Is there a gap in a four-state chain with the moves 11 ↔ 20 and 23 ↔ 32?

Each site of an infinite chain has the states |0⟩, |1⟩, |2⟩, |3⟩, and H = Σhᵢ, where hᵢ acts on 2 consecutive sites as P₁ + 2P₂ + P₃, with orthogonal projectors on
P₁: 3|11⟩ − 2|20⟩
P₂: |23⟩ − 2|32⟩
P₃: |02⟩
Bound Δ, the infimum of the positive spectrum over all finite defects and domain walls between zero-energy states.

All bounds are rounded outwards (lower ones down, upper ones up).

The moves conserve the counts N(1) + 2N(2) and N(3). Up to period 3, the repeating patterns on which no term acts are 0, 2, 3, 01, 03, 12, 13, 001, 003, 013, 031, 033, 122 and 133.

Upper bounds. H maps a finite defect in such patterns only to other shapes and positions of it, and any positive level among these is at least Δ (z is the Bloch phase per step, tried at ±1). A search of hundreds of defects for low levels gave these examples:
- …222 3 222… only hops, in steps of 1. On it 5H = 10 − 4z − 4z⁻¹. At z = 1 this is 2/5.
- …000 12 000…, …000 111 000… and …000 201 000… form a closed class, which stays in place. On it 13H = [[4,−6,0], [−6,18,−6], [0,−6,17]]. Here the lowest level is (13 − √133)/13 ≤ 0.1129.
- …3131 11 222…, …3131 20 222…, …1313 201 222… and …3131 2301 222… form a closed class, which stays in place. On it 65H = [[90,−30,−30,0], [−30,85,0,0], [−30,0,124,−52], [0,0,−52,26]]. Here the lowest level is at most 0.02458, a root of 845x⁴ − 4225x³ + 6524x² − 3088x + 72.
- …222 3301 222… reaches more than 1000 shapes. Keeping 3, 10, 40, 200, 1000 of them, always adding the narrowest neighbour (widths up to 5, 6, 9, 15, 29), and minimizing ⟨H²⟩/⟨H⟩, which ignores zero modes, gives Δ ≤ 0.976, 0.600, 0.0407, 0.00750, 0.00749.

On 3 sites, h₁+h₂ splits the strings on which it acts into connected classes:
002 (and 4 more with this spectrum): 1
011 020 (and 1 more with this spectrum): [[9,−6], [−6,17]]/13, characteristic polynomial 13x² − 26x + 9, eigenvalues (13 − 2√13)/13, (13 + 2√13)/13
023 032: [[7,−4], [−4,8]]/5, characteristic polynomial 5x² − 15x + 8, eigenvalues (15 − √65)/10, (15 + √65)/10
110 200 (and 2 more with this spectrum): [[9,−6], [−6,4]]/13, eigenvalues 0, 1
111 120 201: [[18,−6,−6], [−6,4,0], [−6,0,4]]/13, eigenvalues 0, 4/13, 22/13
123 132 (and 1 more with this spectrum): [[2,−4], [−4,8]]/5, eigenvalues 0, 2
223 232 322 (and 1 more with this spectrum): [[2,−4,0], [−4,10,−4], [0,−4,8]]/5, eigenvalues 0, 6/5, 14/5
230 311 320: [[26,0,−52], [0,45,−30], [−52,−30,124]]/65, characteristic polynomial x(65x² − 195x + 98), eigenvalues 0, 0.638, 2.36

Lower bounds. Let εₘ be the least nonzero level of m consecutive terms with open ends. Terms more than 1 apart commute, so their products are ≥ 0, and ‖h‖ ≤ 2. Squaring the block and adding its translates, as Knabe did, then gives Δ ≥ (mεₘ − 2)/(m − 1), which no length below makes positive. A semidefinite program also looks for a γ for which H² − γH splits into positive m-term pieces and positive distant products, so Δ ≥ γ.
m | largest matrix | εₘ ≥ | in the class of | unknowns in the program | γ | seconds
2 | 3 | 4/13 | 111 | 3 | fails (≈ −0.38) | 0.01
3 | 6 | 0.1128 | 0111 | 31 | fails (≈ −0.23) | 0.05
4 | 10 | 0.0245 | 23012 | 222 | fails (≈ −0.059) | 0.2
5 | 20 | 0.00579 | 233012 | 1351 | fails (≈ −0.030) | 2

So Δ ≤ 0.00749, and none of these lower bounds is positive.